Two-photon Rabi model with a Kerr term: can a converged truncation be trusted?

A doublet (σz = ±1, σ₊ = σ₋† = |↑⟩⟨↓|) couples to an untruncated oscillator a. In units of a's quantum,
H = a†a + 6σz + 0.0002a†²a² + 0.48(a² + a†²)(σ₊ + σ₋).
Among the states that H connects to |1,↓⟩ (one quantum), the lowest level seems to settle when a few are kept. Is that plateau the sector's ground energy?

Bounds are rounded outwards (lower ones down, upper ones up). Gaps and percentages come from the printed numbers, and the percentage for the plateau is rounded up.

a²σ₊ annihilates |1,↓⟩, and a†²σ₊ and a†²σ₋ alternately generate |1,↓⟩, |3,↑⟩, |5,↓⟩, |7,↑⟩, |9,↓⟩, …. In this chain d(n) = ⟨n|H|n⟩ and β(n) = ⟨n−1|H|n⟩², counting sites from 0.
|4j+1,↓⟩: d(2j) = (4j+1) − 6 + 0.0002(4j+1)(4j) = 0.0032j² + 4.0008j − 5, β(2j) = 0.2304(4j+1)(4j).
|4j+3,↑⟩: d(2j+1) = (4j+3) + 6 + 0.0002(4j+3)(4j+2) = 0.0032j² + 4.004j + 9.0012, β(2j+1) = 0.2304(4j+3)(4j+2).
Thus d = −5, 9.0012, −0.996, 13.0084, 3.0144, 17.022, 7.0312, 21.042, … and β = 0, 1.3824, 4.608, 9.6768, 16.5888, 25.344, 35.9424, 48.384, ….

Cut after sites 1, 2, 3, 4, 6 and 8, the chain gives the upper bounds −5.0980477, −5.1064481, −5.1078228, −5.1080302, −5.1080780 and −5.1080801.

Further along, a flat wave of alternating sign has about this energy:
n | (d(n) + d(n+1))/2 | β(n+1) | β(n+2) | mean d minus both √β
2 | 6.0062 | 9.6768 | 16.5888 | −1.18
4 | 10.0182 | 25.344 | 35.9424 | −1.01
10 | 22.0926 | 116.5824 | 138.24 | −0.462
20 | 42.3446 | 416.1024 | 456.192 | 0.587
40 | 83.3286 | 1568.1024 | 1645.056 | 3.17
100 | 210.1206 | 9447.7824 | 9635.328 | 14.8
200 | 434.2406 | 37326.1824 | 37698.048 | 46.9
400 | 930.4806 | 148378.9824 | 149119.488 | 159

For any weight q > 0, a link can lower the energy by at most qψ(n)² + (β/q)ψ(n−1)², by a completed square. So H ≥ diag R, with R(n) = d(n) − q(n) − β(n+1)/q(n+1) and q(0) = 0. The weights q(2j) = 0.48(4j+1) and q(2j+1) = 0.6(4j+3) give, for n ≥ 1,
R(2j) = 0.0032j² + 4.0008j − 5 − 0.48(4j+1) − 0.384(4j+2) = 0.0032j² + 0.5448j − 6.248,
R(2j+1) = 0.0032j² + 4.004j + 9.0012 − 0.6(4j+3) − 0.48(4j+4) = 0.0032j² − 0.316j + 5.2812.
So the lowest energy is E ≥ R(0) = −5.768.

Now keep up to 8 sites exact. For the tail, q(2j) = 0.5(4j+1) and q(2j+1) = 0.6(4j+3) give, for n ≥ 1,
R(2j) = 0.0032j² + 4.0008j − 5 − 0.5(4j+1) − 0.384(4j+2) = 0.0032j² + 0.4648j − 6.268,
R(2j+1) = 0.0032j² + 4.004j + 9.0012 − 0.6(4j+3) − 0.4608(4j+4) = 0.0032j² − 0.2392j + 5.358.
Beyond site 7, R(n) ≥ R(8) = −4.3576 ≥ x = −5.1081, so there the pivots of H − x, eliminated inwards by p(n) = d(n) − x − β(n+1)/p(n+1), are at least q(n). From q(8) = 8.5, rounding down:
p(7): 26.1501 − 62.6688/8.5 → 18.7773
p(6): 12.1393 − 48.384/18.7773 → 9.56257
p(5): 22.1301 − 35.9424/9.56257 → 18.37144
p(4): 8.1225 − 25.344/18.37144 → 6.74296
p(3): 18.1165 − 16.5888/6.74296 → 15.65633
p(2): 4.1121 − 9.6768/15.65633 → 3.49402
p(1): 14.1093 − 4.608/3.49402 → 12.79047
p(0): 0.1081 − 1.3824/12.79047 → 0.00001
All are positive, so E ≥ −5.1081. Each row below is a separate certificate, whose pivots keep more digits than the worked ones. With S = d(0) − E ≈ 0.108:
last site kept | lower (pivots) | upper (chain cut there) | gap/S | time
1 | −5.80 (tail) | −5.09 | 6.6 | 6 ms
2 | −5.33 (tail) | −5.10 | 2.1 | 6 ms
3 | −5.33 (tail) | −5.10 | 2.1 | 4 ms
4 | −5.10828 | −5.10803 | 0.0023 | 4 ms
6 | −5.1080866 | −5.1080780 | 8.0e-5 | 5 ms
7 | −5.10808064 | −5.10807975 | 8.2e-6 | 4 ms
(tail): set by the least R further out.

So the plateau is the lowest level, to within 0.0005% of S. The last trial state peaks on site 0, |1,↓⟩, with ⟨a†a⟩ ≈ 1.03 and ⟨σz⟩ ≈ −0.983 (uncertified). The first bound is short by 611% of S.